Lowest energy at 6 flux quanta per cell in a square lattice with plane group p4

A spinless charge in the infinite plane has H = (−i∇ − A)² + V, with

V = 0.4 C₁ − 0.1 C₂ + 0.1 C₃
C₁ = cos x cos y
C₂ = cos 2x + cos 2y
C₃ = cos(2x + y) + cos(x − 2y)

Lengths are in units of a/2π and energies of (2πħ/a)²/2m, for a square of side a. Reciprocal vectors G = (h, j) have integer entries, and |G|² = h² + j². The field B = curl A is uniform, and B times the cell's area is 2π × 6. Bound the bottom E₀ of the spectrum.

Bounds are rounded outwards (lower ones down, upper ones up) unless marked ≈, and the factors exp(−X/2) and √(1 − exp(−X)) below are rounded up. Percentages come from the printed numbers.

The cell's area is 4π², so B ≈ 0.9549297, and without V the Landau levels are (2n + 1)B. Term by term V ≥ −(0.4×1 + 0.1×2 + 0.1×2) = −0.8, and subdividing the cell proves V ≥ v = −0.601. Hence E₀ ≥ B + v ≥ 0.353. By the diamagnetic inequality, E₀ is also at least its value with no field, which plane waves put above −0.027. To mix the two, let K = (−i∇ − A)² ≥ B and write H = 0.8K + (0.2K + V). The bracket is at least the bottom of −0.2∇² + V, which plane waves put above −0.149. So E₀ ≥ 0.8B − 0.149 ≥ 0.614, better than either.

Let P project on the lowest Landau level. It turns a wave exp(iG·r) into exp(−X/2) times a unitary, with X = |G|²/2B. These are the waves of V and V²:

wave | G² | sum of coefficients' sizes ≤ | X | exp(−X/2) ≤
C₁ | 2 | 1 | 1.047 | 0.593
C₂ | 4 | 2 | 2.094 | 0.351
C₃ | 5 | 2 | 2.618 | 0.271
C₄ = cos x + cos y | 1 | 2 | 0.524 | 0.770
C₅ = cos(2x − y) + cos(x + 2y) | 5 | 2 | 2.618 | 0.271
C₆ = cos 2x cos 2y | 8 | 1 | 4.19 | 0.124
C₇ = cos 3x + cos 3y | 9 | 2 | 4.71 | 0.095
C₈ = cos(3x + y) + cos(x − 3y) | 10 | 2 | 5.24 | 0.073
C₉ = cos(3x − y) + cos(x + 3y) | 10 | 2 | 5.24 | 0.073
C₁₀ = cos(3x + 2y) + cos(2x − 3y) | 13 | 2 | 6.81 | 0.034
C₁₁ = cos(3x − 2y) + cos(2x + 3y) | 13 | 2 | 6.81 | 0.034
C₁₂ = cos 4x + cos 4y | 16 | 2 | 8.38 | 0.016
C₁₃ = cos(4x + y) + cos(x − 4y) | 17 | 2 | 8.90 | 0.012
C₁₄ = cos(4x + 2y) + cos(2x − 4y) | 20 | 2 | 10.5 | 0.006

So ‖PVP‖ ≤ 0.4×0.593 + 0.2×0.351 + 0.2×0.271 = 0.3616. Each wave leaks out of the level with amplitude √(1 − exp(−X)), so the squared coupling to higher levels is at most (0.4×0.806 + 0.2×0.937 + 0.2×0.963)² ≤ 0.494. It's also at most ‖PV²P‖, and
V² = 0.06 − 0.08 C₁ + 0.04 C₂ + 0.01 C₄ + 0.01 C₅ + 0.06 C₆ + 0.02 C₇ − 0.02 C₈ − 0.01 C₉ + 0.02 C₁₀ − 0.01 C₁₁ + 0.005 C₁₂ − 0.01 C₁₃ + 0.005 C₁₄
makes that at most 0.06 + 0.08×0.593 + 0.08×0.351 + 0.02×0.77 + 0.02×0.271 + 0.06×0.124 + 0.04×0.095 + 0.04×0.073 + 0.02×0.073 + 0.04×0.034 + 0.02×0.034 + 0.01×0.016 + 0.02×0.012 + 0.01×0.006 ≤ 0.175. The two blocks of H are at least B − 0.3616 ≥ 0.5933 and 3B + v ≥ 2.2637. The 2×2 matrix with that diagonal and squared coupling 0.175 gives E₀ ≥ 0.494, which is no improvement. From above, the level's Gaussian state damps each wave by exp(−X). Centred at (0, 1)π, where C₁ ≈ −1.00, C₂ ≈ 2.00 and C₃ ≈ 0, it gives E₀ ≤ 0.790.

The unitaries for (1, 0) and (0, 1) commute up to exp(±2πi × 1/6), so they reduce to 6×6 clock and shift matrices, times phases exp(iθ₁) and exp(iθ₂). Now let P keep N levels. At each θ, Ritz's method gives an upper bound. Any E < (2N + 1)B + v is a lower one if no eigenvalue falls below it on subtracting [PV²P − (PVP)²]/[(2N + 1)B + v − E] (Schur). The best state's energy is stationary in θ, so a grid of half-spacing δ misses it by at most ½Σ|V(G)|(|h| + |j|)²δ² ≈ 2.10δ², an allowance that the lower bounds include.

N | (2N + 1)B + v | E₀ ≥ | E₀ ≤ | width/(B − E₀) | allowance for θ | time
1 | 2.26 | 0.729 | 0.773 | 21% | 0.00020 | 0.6 s
2 | 4.17 | 0.746 | 0.759 | 6.3% | 0.00020 | 0.8 s
4 | 7.99 | 0.74959 | 0.75011 | 0.25% | 2.2×10⁻⁵ | 1.5 s
8 | 15.63 | 0.749709 | 0.749740 | 0.015% | 2.2×10⁻⁵ | 3.6 s
14 | 27.09 | 0.749709 | 0.749732 | 0.011% | 2.2×10⁻⁵ | 7.7 s

So 0.749709 ≤ E₀ ≤ 0.749732, and the lattice lowers the energy by between 0.205197 and 0.205221. The lowest level's upper bound alone finds 89% of the proved 0.205197. At other fields:

flux quanta | B | E₀ | B − E₀
0 | 0 | [−0.027, −0.026] | [0.026, 0.027]
3 | 0.4775 | [0.349, 0.351] | [0.126, 0.129]
6 | 0.9549297 | [0.749709, 0.749732] | [0.205197, 0.205221]
12 | 1.9099 | [1.583, 1.584] | [0.325, 0.327]